Cutting a C₁₆H₁₂ cation with three hexagons into fragments: lower bounds in the Hubbard model

The neutral parent is C₁₆H₁₂, with the SMILES C=C1C=C2C=CC=CC2=C2C(=C)C=CC=C12. Its 16 carbons, numbered in that order, have one π orbital each, and the 18 bonds are 1–2–…–12, 13–14–15–16, 2–16, 4–9, 10–16 and 11–13. The Hamiltonian is H = −t Σ hᵢⱼ + U Σ nᵢ↑nᵢ↓, where hᵢⱼ = Σσ (c†ᵢσ cⱼσ + h.c.) hops along a bond. Here t = 1 and U = 4, so energies are in units of t.

We bound E₀, the lowest energy of this finite lattice model with 15 π electrons, using interacting pieces of at most six atoms.

Bounds are rounded outwards (lower ones down, upper ones up), unless marked “about”. Gaps and percentages come from the printed numbers.

From above, the best determinant found gives −9.109 and a matrix-product state of bond dimension 200 gives E₀ ≤ −11.265, with a hopping energy of −17.3. For a lower bound, put xᵢ = nᵢ − 1 and qᵢ = xᵢ²/2. Since Σxᵢ = −1, the on-site terms equal 4Σqᵢ − 2, and any multiple μ(Σxᵢ + 1) can be subtracted. If H is cut into pieces, E₀ is at least the sum of their lowest eigenvalues, each taken over all electron numbers N and spins S (Anderson's bound).

Start with the stars (an atom and its neighbours). A piece that lies inside a larger one is dropped. Each term is shared equally among those of the 14 pieces that contain it. Here μ = −1.2, which leaves a constant of −0.8. Like pieces share a row.

piece | how many | N, S | energy ≥
−h₁₂ − 0.5(h₂₃ + h₂,₁₆) + 4q₁ + (4/3)(q₂ + q₃) + q₁₆ + 1.2x₁ + 0.4(x₂ + x₃) + 0.3x₁₆ | 2 | 4, 1 | −1.465
−0.5(h₂₃ + h₃₄) + (4/3)(q₂ + q₃) + q₄ + 0.4(x₂ + x₃) + 0.3x₄ | 4 | 2, 0 | −0.853
−0.5(h₂,₁₆ + h₁₀,₁₆ + h₁₅,₁₆) + (4/3)(q₂ + q₁₅) + q₁₀ + q₁₆ + 0.4(x₂ + x₁₅) + 0.3(x₁₀ + x₁₆) | 2 | 3, 1/2 | −1.118
−0.5(h₄₉ + h₈₉ + h₉,₁₀) + q₄ + q₉ + q₁₀ + (4/3)q₈ + 0.3(x₄ + x₉ + x₁₀) + 0.4x₈ | 2 | 3, 1/2 | −1.147
−0.5(h₅₆ + h₆₇) + (4/3)(q₅ + q₆ + q₇) + 0.4(x₅ + x₆ + x₇) | 4 | 2, 0 | −0.817

So E₀ ≥ −0.8 − 2×1.465 − 4×0.853 − 2×1.118 − 2×1.147 − 4×0.817 = −14.940. The pieces' ground states disagree: ⟨h₂₃⟩ is 0.74 in {1, 2, 3, 16} but 1.30 in {2, 3, 4} (the trial state has 0.86), and ⟨q₁₀⟩ is 0.058 in {10, 11, 12, 13} but 0.268 in {2, 10, 15, 16} (the trial state has 0.151). Moving a little of a term to the piece where it contributes the higher energy raises the sum.

The next table tunes the shares, then adds a free-electron piece that spans the whole graph (its minimum is −Σ|one-electron levels|), and then lets overlapping pieces trade terms Sᵢ·Sⱼ, xᵢxⱼ and longer hops that cancel in the sum. Each entry has its own tuned μ. A linking piece is a bond that those rings miss, with its neighbours if that makes at most six.

pieces | how many | atoms in each | equal | tuned | free piece | trades | gap/hopping energy | seconds
bonds | 18 | 2 | −23.61 | −23.46 | −18.04 | −18.04 | 39% | 3.8
stars | 14 | 3–4 | −14.81 | −13.59 | −13.59 | −13.49 | 13% | 5.8
connected triples | 26 | 3 | −16.53 | −15.72 | −15.20 | −14.93 | 21% | 11
hexagons with linking pieces | 5 | 4–6 | −13.92 | −13.35 | −13.28 | −13.07 | 10% | 13
connected sets of four | 43 | 4 | −16.44 | −13.26 | −13.26 | −13.01 | 10% | 50
bonds with all their neighbours | 16 | 4–6 | −14.56 | −12.85 | −12.85 | −12.57 | 7.5% | 66

For the bonds with all their neighbours, the three steps remove 52%, 0% and 8% of the equal shares' gap. The connected sets of four end above the hexagons with linking pieces, although the latter have up to six atoms. Without the free piece, the tuned bonds do worse than simply dropping U, which gives about −21.11.

Here is a whole certificate on the hexagons with linking pieces, with the shares from the column “tuned” rounded. Here μ = −1.2, which leaves a constant of −0.8. A piece's slack is its mean in the trial state less its bound.

piece | copies | N, S | energy ≥ | slack
−h₁₂ − 0.5h₂₃ − 0.7h₂,₁₆ + 4q₁ + 3.1q₂ + 0.2q₃ + 0.6q₁₆ + 1.2x₁ + 0.8x₂ + 0.1x₃ + 0.2x₁₆ | 1 | 3, 1/2 | −1.543 | 0.236
−0.5h₂₃ − 0.3h₂,₁₆ − (h₃₄ + h₉,₁₀) − 0.6(h₄₉ + h₁₀,₁₆) + 0.9q₂ + 3.8q₃ + 2.1q₄ + 2.3q₉ + 2.5q₁₀ + 1.2q₁₆ + 0.4x₂ + 1.1x₃ + 0.5(x₄ + x₉) + 0.7x₁₀ + 0.3x₁₆ | 1 | 6, 0 | −3.023 | 0.896
−(h₄₅ + h₅₆ + h₆₇ + h₇₈ + h₈₉) − 0.4h₄₉ + 1.9q₄ + 4(q₅ + q₆ + q₇ + q₈) + 1.7q₉ + 0.7(x₄ + x₉) + 1.2(x₅ + x₆ + x₇ + x₈) | 1 | 5, 1/2 | −3.704 | 0.467
−0.6h₁₀,₁₁ − h₁₁,₁₂ − 0.5h₁₁,₁₃ + 0.4(q₁₀ + q₁₃) + 3q₁₁ + 4q₁₂ + 0.1(x₁₀ + x₁₃) + 0.7x₁₁ + 1.2x₁₂ | 1 | 4, 1 | −1.421 | 0.177
−0.4(h₁₀,₁₁ + h₁₀,₁₆) − 0.5h₁₁,₁₃ − (h₁₃,₁₄ + h₁₄,₁₅ + h₁₅,₁₆) + 1.1q₁₀ + q₁₁ + 3.6q₁₃ + 4(q₁₄ + q₁₅) + 2.2q₁₆ + 0.4x₁₀ + 0.5x₁₁ + 1.1x₁₃ + 1.2(x₁₄ + x₁₅) + 0.7x₁₆ | 1 | 6, 0 | −2.917 | 0.366

So E₀ ≥ −0.8 − 1.543 − 3.023 − 3.704 − 1.421 − 2.917 = −13.408. The slacks add up to 2.142, which is this certificate's gap up to rounding, and 42% of that lies in the piece on {2, 3, 4, 9, 10, 16}. The best entry in the table of all the cuts gives −12.57 ≤ E₀ ≤ −11.265.